Proving Temple's hypothesis for ¹A₁′, ³E′ and ¹E′ in two electrons on three charges 3/2 (equilateral triangle, R = 2 bohr)

Two electrons move in the continuum around fixed point charges: X(1), X(2) and X(3) form an equilateral triangle of side R, where R = 2. In atomic units Ĥ = h₁ + h₂ + 1/r₁₂, with h = −∇²/2 − (3/2)/r_X(1) − (3/2)/r_X(2) − (3/2)/r_X(3). Energies omit the Coulomb energy among the centres, 3·(9/4)/2 = 3.375. The point group is D3h, with X(1) at (1.15, 0, 0), X(2) at (−0.58, 1.00, 0) and X(3) at (−0.58, −1.00, 0). In each of the sectors ¹A₁′ (totally symmetric), ³E′ (transforming like x) and ¹E′, the levels are E₀ ≤ E₁ ≤ …, with each multiplet counted once. How much repulsion must a bound on E₁ keep for Temple's inequality to bound E₀?

Bounds are rounded outwards (lower ones and ρ down, upper ones up). Gaps and widths come from the printed numbers, and the gaps are rounded up.

For a normalized ψ of K symmetrized correlated Gaussians, λ = ⟨Ĥ⟩ is an upper bound and r = (Ĥ − λ)ψ is the residual. If λ < ρ ≤ E₁, then (Ĥ − E₀)(Ĥ − ρ) ≥ 0, which gives Temple's E₀ ≥ λ − ‖r‖²/(ρ − λ). Even with half its kinetic energy, h is certified to stay above −4.2. So with T the electrons' kinetic energy and any s > 0, Ĥ + c ≥ (T + s)/2 for c = 8.4 + s/2. Dividing the product by Ĥ + c discounts the residual's short wavelengths, and gives the weighted bound E₀ ≥ λ − μ(ρ + c)/(ρ − λ) for a certified μ ≥ 2⟨r|(T + s)⁻¹|r⟩. Both norms are rounded up far enough to cover the rounding of λ.

The states of h below −0.54 are counted by the eigenvalues above 1 of its Birman–Schwinger kernel. Expanding that in 1518 Sturmians, with a bound on the rest, shows that eigenvalue number 29 is at most 0.956, so there are only 28: 6×a₁′ + 6×e′ + 3×a₂″ + 3×e″ + a₂′. Gaussian orbitals |i⟩ approximate those, and a₂″ + 2×a₁′ + 2×e′ + e″ more, marked °, allow for correlation. Bounds on their residuals prove h ≥ Σ eᵢ|i⟩⟨i| − 0.54(1 − P), where P projects on all 37. These are the main ones used below, with their radius about the centre of charge and their e:

orbital | √⟨r²⟩ | e
1a₁′ | 1.28 | −2.9800
1e′ | 1.56 | −2.3116
2a₁′ | 2.78 | −1.2701
2e′ | 2.5 | −1.2083
3a₁′ | 2.7 | −1.0472
3e′ | 3.5 | −0.9739
4e′ | 4.9 | −0.6591
6e′ | 6.2 | −0.5598
7e′° | 3.3 | −0.2358
8e′° | 3.5 | −0.0983

Without repulsion a configuration has its bare energy, the sum of its e. A state with an electron outside P is only known to lie above −2.9800 − 0.54 = −3.5200, a ceiling on every bound from these orbitals. Bazley's projection restores part of the repulsion: by Cauchy–Schwarz, 1/r₁₂ is at least the operator that is (Q r₁₂ Q)⁻¹ on a set Q of configurations and 0 elsewhere, so that replacement lowers every level. A bound is set either by an eigenvalue of the matrix inside Q or by something left outside. Q starts from the lowest two configurations. Each later step adds the lowest one outside if that holds the bound down, and otherwise the one that gains most at that step. The first few give a certificate: with their bare energies D on a diagonal and a rounded matrix M ≥ Q r₁₂ Q, completing squares in D + M⁻¹ − x leaves as many negative ones as there are eigenvalues below x. That is done with the exact M⁻¹ and shown rounded, without terms under 0.0005, and rounding M and x can leave it a little below the table's row for the same configurations. The conclusions use each table's last row, and not these short certificates. Each table also shows how far below λ the two bounds on E₀ fall with that ρ, rounded up.

¹A₁′ has 8·9/2 (a₁′⊗a₁′) + 8·9/2 (e′⊗e′) + 4·5/2 (a₂″⊗a₂″) + 4·5/2 (e″⊗e″) + 1·2/2 (a₂′⊗a₂′) = 93 configurations. With K = 128 (30 s), λ = −5.26382180, ‖r‖² = 0.0333, s = 2, c = 9.4 and μ = 1.25×10⁻⁶.

added to Q | its bare energy | ρ set by | ρ | ρ − λ | Temple gap | weighted gap
nothing |  | (1e′)² | −4.624 | 0.63982180 | 0.0521 | 0.00000934
(1a₁′)² | −2.9800 − 2.9800 = −5.9600 | (1e′)² | −4.624 | 0.63982180 | 0.0521 | 0.00000934
(1e′)² | −2.3116 − 2.3116 = −4.6232 | 1a₁′ 2a₁′ | −4.251 | 1.01282180 | 0.0329 | 0.00000636
1a₁′ 2a₁′ | −2.9800 − 1.2701 = −4.2501 | 1a₁′ 3a₁′ | −4.028 | 1.23582180 | 0.0270 | 0.00000544
1a₁′ 3a₁′ | −2.9800 − 1.0472 = −4.0272 | Q's matrix | −3.992 | 1.27182180 | 0.0262 | 0.00000532
1e′ 3e′ | −2.3116 − 0.9739 = −3.2855 | Q's matrix | −3.979 | 1.28482180 | 0.0260 | 0.00000528
1e′ 2e′ | −2.3116 − 1.2083 = −3.5199 | Q's matrix | −3.971 | 1.29282180 | 0.0258 | 0.00000525
all 93 |  | Q's matrix | −3.905 | 1.35882180 | 0.0246 | 0.00000506

Dropping the repulsion already gives ρ > λ. For the first three, with x = −3.992:

rows of M | rows of M⁻¹, to four decimals | diagonal of D + M⁻¹ − x
1.659  −0.479  −0.404 | 0.6709  0.1687  0.0799 | −1.2971
−0.479  1.771  0.284 | 0.1687  0.6164  −0.0383 | −0.0148
−0.404  0.284  2.794 | 0.0799  −0.0383  0.3733 | 0.1152

The quadratic form is about −1.297(v₁ − 0.130v₂ − 0.062v₃)² + 0.120(v₃ − 0.232v₂)² + 0.0007v₂². Outside Q nothing is below 1a₁′ 3a₁′ at −4.0272, so E₁ ≥ −4.0272.

³E′ has 8·8 (a₁′⊗e′) + 8·7/2 (e′⊗e′) + 8·1 (e′⊗a₂′) + 4·4 (a₂″⊗e″) + 4·3/2 (e″⊗e″) = 122 configurations. With K = 256 (120 s), λ = −4.79470410, ‖r‖² = 0.0249, s = 2, c = 9.4 and μ = 6.99×10⁻⁷.

added to Q | its bare energy | ρ set by | ρ | ρ − λ | Temple gap | weighted gap
nothing |  | 1a₁′ 2e′ | −4.189 | 0.60570410 | 0.0412 | 0.00000602
1a₁′ 1e′ | −2.9800 − 2.3116 = −5.2916 | 1a₁′ 2e′ | −4.189 | 0.60570410 | 0.0412 | 0.00000602
1a₁′ 2e′ | −2.9800 − 1.2083 = −4.1883 | 1a₁′ 3e′ | −3.954 | 0.84070410 | 0.0297 | 0.00000453
1a₁′ 3e′ | −2.9800 − 0.9739 = −3.9539 | Q's matrix | −3.804 | 0.99070410 | 0.0252 | 0.00000395
1a₁′ 4e′ | −2.9800 − 0.6591 = −3.6391 | Q's matrix | −3.799 | 0.99570410 | 0.0251 | 0.00000394
1a₁′ 7e′° | −2.9800 − 0.2358 = −3.2158 | Q's matrix | −3.795 | 0.99970410 | 0.0250 | 0.00000392
2a₁′ 2e′ | −1.2701 − 1.2083 = −2.4784 | Q's matrix | −3.793 | 1.00170410 | 0.0249 | 0.00000392
all 122 |  | Q's matrix | −3.782 | 1.01270410 | 0.0246 | 0.00000388

Dropping the repulsion already gives ρ > λ. For the first three, with x = −3.806:

rows of M | rows of M⁻¹, to four decimals | diagonal of D + M⁻¹ − x
2.21  −0.10  −0.28 | 0.4577  0.0152  0.0358 | −1.0279
−0.10  2.61  0.17 | 0.0152  0.3849  −0.0174 | 0.0026
−0.28  0.17  3.51 | 0.0358  −0.0174  0.2886 | 0.1407

The quadratic form is about −1.028(v₁ − 0.015v₂ − 0.035v₃)² + 0.142(v₃ − 0.119v₂)² + 0.0008v₂². Outside Q nothing is below 1a₁′ 4e′ at −3.6391, so E₁ ≥ −3.806, against the table's −3.804.

¹E′ has 8·8 (a₁′⊗e′) + 8·9/2 (e′⊗e′) + 8·1 (e′⊗a₂′) + 4·4 (a₂″⊗e″) + 4·5/2 (e″⊗e″) = 134 configurations. With K = 256 (110 s), λ = −4.5481490, ‖r‖² = 0.0241, s = 2, c = 9.4 and μ = 1.36×10⁻⁶.

added to Q | its bare energy | ρ set by | ρ | ρ − λ | Temple gap | weighted gap
nothing |  | (1e′)² | −4.624 | −0.0758510 | no bound | no bound
1a₁′ 1e′ | −2.9800 − 2.3116 = −5.2916 | (1e′)² | −4.624 | −0.0758510 | no bound | no bound
(1e′)² | −2.3116 − 2.3116 = −4.6232 | 1a₁′ 2e′ | −4.189 | 0.3591490 | 0.0672 | 0.0000198
1a₁′ 2e′ | −2.9800 − 1.2083 = −4.1883 | Q's matrix | −4.075 | 0.4731490 | 0.0510 | 0.0000154
1e′ 3e′ | −2.3116 − 0.9739 = −3.2855 | Q's matrix | −4.067 | 0.4811490 | 0.0501 | 0.0000151
1e′ 8e′° | −2.3116 − 0.0983 = −2.4099 | Q's matrix | −4.062 | 0.4861490 | 0.0496 | 0.0000150
1e′ 6e′ | −2.3116 − 0.5598 = −2.8714 | Q's matrix | −4.058 | 0.4901490 | 0.0492 | 0.0000149
all 134 |  | Q's matrix | −4.023 | 0.5251490 | 0.0459 | 0.0000140

In this order it takes two configurations to lift ρ above λ. For the first three, with x = −4.076:

rows of M | rows of M⁻¹, to four decimals | diagonal of D + M⁻¹ − x
1.518  −0.392  −0.030 | 0.6954  0.1398  0.0280 | −0.5202
−0.392  2.022  −0.361 | 0.1398  0.5355  0.0776 | −0.0117
−0.030  −0.361  2.544 | 0.0280  0.0776  0.4044 | 0.2921

The quadratic form is about −0.520(v₁ − 0.269v₂ − 0.054v₃)² + 0.294(v₃ + 0.290v₂)² + 0.0012v₂². Outside Q nothing is below 1a₁′ 3e′ at −3.9539, so E₁ ≥ −4.076, against the table's −4.075.

Below, E₀ is enclosed by λ and the smallest gap. Separate Ritz calculations bound E₁ from above. The width of E₀'s enclosure is given relative to the ionization energy (the ion's ground energy, from a separate trial function, less this level's upper bound: −2.980 + 5.263 = 2.283 for ¹A₁′, −2.980 + 4.794 = 1.814 for ³E′, −2.980 + 4.548 = 1.568 for ¹E′).

sector | leading configurations of E₀ → E₁ (uncertified) | E₀ | width | E₁ | E₁ − E₀
¹A₁′ | (1a₁′)² (95%) → (1e′)² (83%) | [−5.26382686, −5.26382180] | 0.00022% | [−3.905, −3.852] | [1.358, 1.412]
³E′ | 1a₁′ 1e′ (99%) → 1a₁′ 2e′ (93%) | [−4.79470798, −4.79470410] | 0.00021% | [−3.782, −3.768] | [1.012, 1.027]
¹E′ | 1a₁′ 1e′ (85%) → (1e′)² (71%) | [−4.5481630, −4.5481490] | 0.00089% | [−4.023, −3.990] | [0.525, 0.559]

The second Ritz value of ψ's Gaussians, −3.748 in ³E′, is above E₁ and would be a false ρ. The lowest triplet is ³E′, as the same methods give ³A₂′ ≥ −4.1511, ³A₂″ ≥ −4.0851, ³A₁′ ≥ −3.8781 and at least −3.6434 in every other sector.